Testing the harmonic approximation for a cosh-type well on the line

(a) A particle on the line has H = −d²/dx² + V with V = (1/2) cosh⁴x − 10 sech²x (ħ²/2m = 1). E₀ is its lowest energy. Let C be the estimate of E₀ from the harmonic approximation at the minimum of V. Prove or refute the claim E₀ ≥ C.
(b) As in (a), with V = cosh⁴x − 10 sech²x.
(c) As in (a), with V = 4 cosh⁴x − 10 sech²x.

Bounds are rounded outwards (lower ones down, upper ones up), and in the proof C is rounded towards E₀. Gaps and percentages come from the rounded numbers as printed.

(a) The ground state has no node, so work among even states. Put y = sech²x ∈ (0, 1], so that y′ = −2y tanh x, tanh²x = 1 − y and V = 1/(2y²) − 10y.

V is least at x = 0, where V ≈ −19/2 + 11x², a 1-dimensional oscillator. So C = −19/2 + √11 > −6.184.

The state ψ = (sech x)^a has ⟨yⁿ⁺¹⟩/⟨yⁿ⟩ = 2(a + n)/(2a + 2n + 1), and kinetic energy a²/(2a + 1). So ⟨H⟩ = a²/(2a + 1) + (2a − 1)(2a − 3)/(8(a − 1)(a − 2)) − 20a/(2a + 1), which has a minimum near a = 3.52, and a = 7/2 gives E₀ ≤ 49/32 + 4/5 − 35/4 = −1027/160 < −6.418. That is less than C, so the claim is false.

A valid lower bound. For real W(x), integrating ‖ψ′ + Wψ‖² by parts gives H = A†A + U, with A = d/dx + W and U = V + W′ − W². As A†A ≥ 0, E₀ ≥ inf U, and a number lies under U if the difference can be written with no negative term. With W = a tanh x, U = 1/(2y²) − a² + (a² + a − 10)y, and inf U is largest near a = 2.94. For W = 3 tanh x,
  W′ = 3y and W² = 9 − 9y
  U = 1/(2y²) − 9 + 2y
  y²(U + 53/8) = 1/2 − 19y²/8 + 2y³ = (y − 4/5)²(29/40 + 2y) + (1/10)(y − 3/5)² ≥ 0
so E₀ ≥ −53/8 = −6.625.

So −6.625 ≤ E₀ ≤ −6.418, a gap of 6.8% of the zero-point energy (3.05). Numerically (uncertified) E₀ ≈ −6.4496. On the same scale the lower bound misses it by 5.8%, and the upper by 1.0%. C ≈ −6.1834 lies above the numerical E₀ by 8.7% of that scale.

(b) Put y = sech²x ∈ (0, 1], so that y′ = −2y tanh x, tanh²x = 1 − y and V = 1/y² − 10y.

V is least at x = 0, where V ≈ −9 + 12x², a 1-dimensional oscillator. So C = −9 + √12 = 2√3 − 9 > −5.54.

The state ψ = (sech x)^a has ⟨yⁿ⁺¹⟩/⟨yⁿ⟩ = 2(a + n)/(2a + 2n + 1), and kinetic energy a²/(2a + 1). So ⟨H⟩ = a²/(2a + 1) + (2a − 1)(2a − 3)/(4(a − 1)(a − 2)) − 20a/(2a + 1), which has a minimum near a = 3.91, and a = 4 gives E₀ ≤ 16/9 + 35/24 − 80/9 = −407/72 < −5.65. That is less than C, so the claim is false.

A valid lower bound. With W = a tanh x, U = 1/y² − a² + (a² + a − 10)y, and inf U is largest near a = 3.15. For W = (13/4) tanh x,
  W′ = 13y/4 and W² = 169/16 − 169y/16
  U = 1/y² − 169/16 + 61y/16
  y²(U + 477/80) = 1 − 23y²/5 + 61y³/16 = (y − 4/5)²(3/2 + 61y/16) + (1/25)(1 − y) ≥ 0
so E₀ ≥ −477/80 > −5.97.

So −5.97 ≤ E₀ ≤ −5.65, a gap of 9.7% of the zero-point energy (3.31). Numerically (uncertified) E₀ ≈ −5.694. On the same scale the lower bound misses it by 8.3%, and the upper by 1.3%. C ≈ −5.536 lies above the numerical E₀ by 4.8% of that scale.

(c) Put y = sech²x ∈ (0, 1], so that y′ = −2y tanh x, tanh²x = 1 − y and V = 4/y² − 10y.

V is least at x = 0, where V ≈ −6 + 18x², a 1-dimensional oscillator. So C = −6 + √18 = 3√2 − 6 < −1.757.

With W = (a/y + b) tanh x, U = (4 − a²)/y² + (a² − 2ab + 2a)/y + 2ab − b² − a + (b² + b − 10)y, and inf U is largest near a = 1.85 and b = 2.52. For W = (19/(10y) + 49/20) tanh x,
  W′ = 19/(5y) − 19/10 + 49y/20 and W² = 361/(100y²) + 57/(10y) − 1323/400 − 2401y/400
  U = 39/(100y²) − 19/(10y) + 563/400 − 619y/400
  y²(U + 33/20) = 39/100 − 19y/10 + 1223y²/400 − 619y³/400 = (1 − y)[(619/400)(y − 302/619)² + 67/3095] ≥ 0
so E₀ ≥ −33/20 = −1.65. That exceeds C, so the claim is true here.

Upper bound. The mean energy of any trial state is at least E₀. The state ψ = (sech x)^a has ⟨yⁿ⁺¹⟩/⟨yⁿ⟩ = 2(a + n)/(2a + 2n + 1), and kinetic energy a²/(2a + 1). So ⟨H⟩ = a²/(2a + 1) + (2a − 1)(2a − 3)/((a − 1)(a − 2)) − 20a/(2a + 1), which has a minimum near a = 5.23, and a = 5 gives E₀ ≤ 25/11 + 21/4 − 100/11 = −69/44 < −1.568.

A more flexible state does better. Take ψ = (1 − 5y/8)φ with φ = sech⁷x, so that ψ′/φ = (45y/8 − 7) tanh x. Averaging over the normalized φ², ⟨yⁿ⁺¹⟩/⟨yⁿ⟩ = 2(n + 7)/(2n + 15), so ⟨1/y²⟩ = 143/120, ⟨1/y⟩ = 13/12, ⟨y⟩ = 14/15, ⟨y²⟩ = 224/255 and ⟨y³⟩ = 1344/1615. Then
  norm = ⟨1 − 5y/4 + 25y²/64⟩ = 1 − 7/6 + 35/102 = 3/17
  kinetic = ⟨49 − 511y/4 + 7065y²/64 − 2025y³/64⟩ = 49 − 3577/30 + 3297/34 − 8505/323 = 1967/4845
  potential = ⟨4/y² − 5/y + 25/16 − 10y + 25y²/2 − 125y³/32⟩ = 143/30 − 65/12 + 25/16 − 28/3 + 560/51 − 1050/323 = −17861/25840
and E₀ ≤ (1967/4845 − 17861/25840)/(3/17) < −1.616.

So −1.650 ≤ E₀ ≤ −1.616, a gap of 0.78% of the zero-point energy (4.37). Numerically (uncertified) E₀ ≈ −1.6260. On the same scale the lower bound misses it by 0.55%, and the upper bounds −1.568 and −1.616 by 1.3% and 0.23%. C ≈ −1.7574 lies below the numerical E₀ by 3.0% of that scale.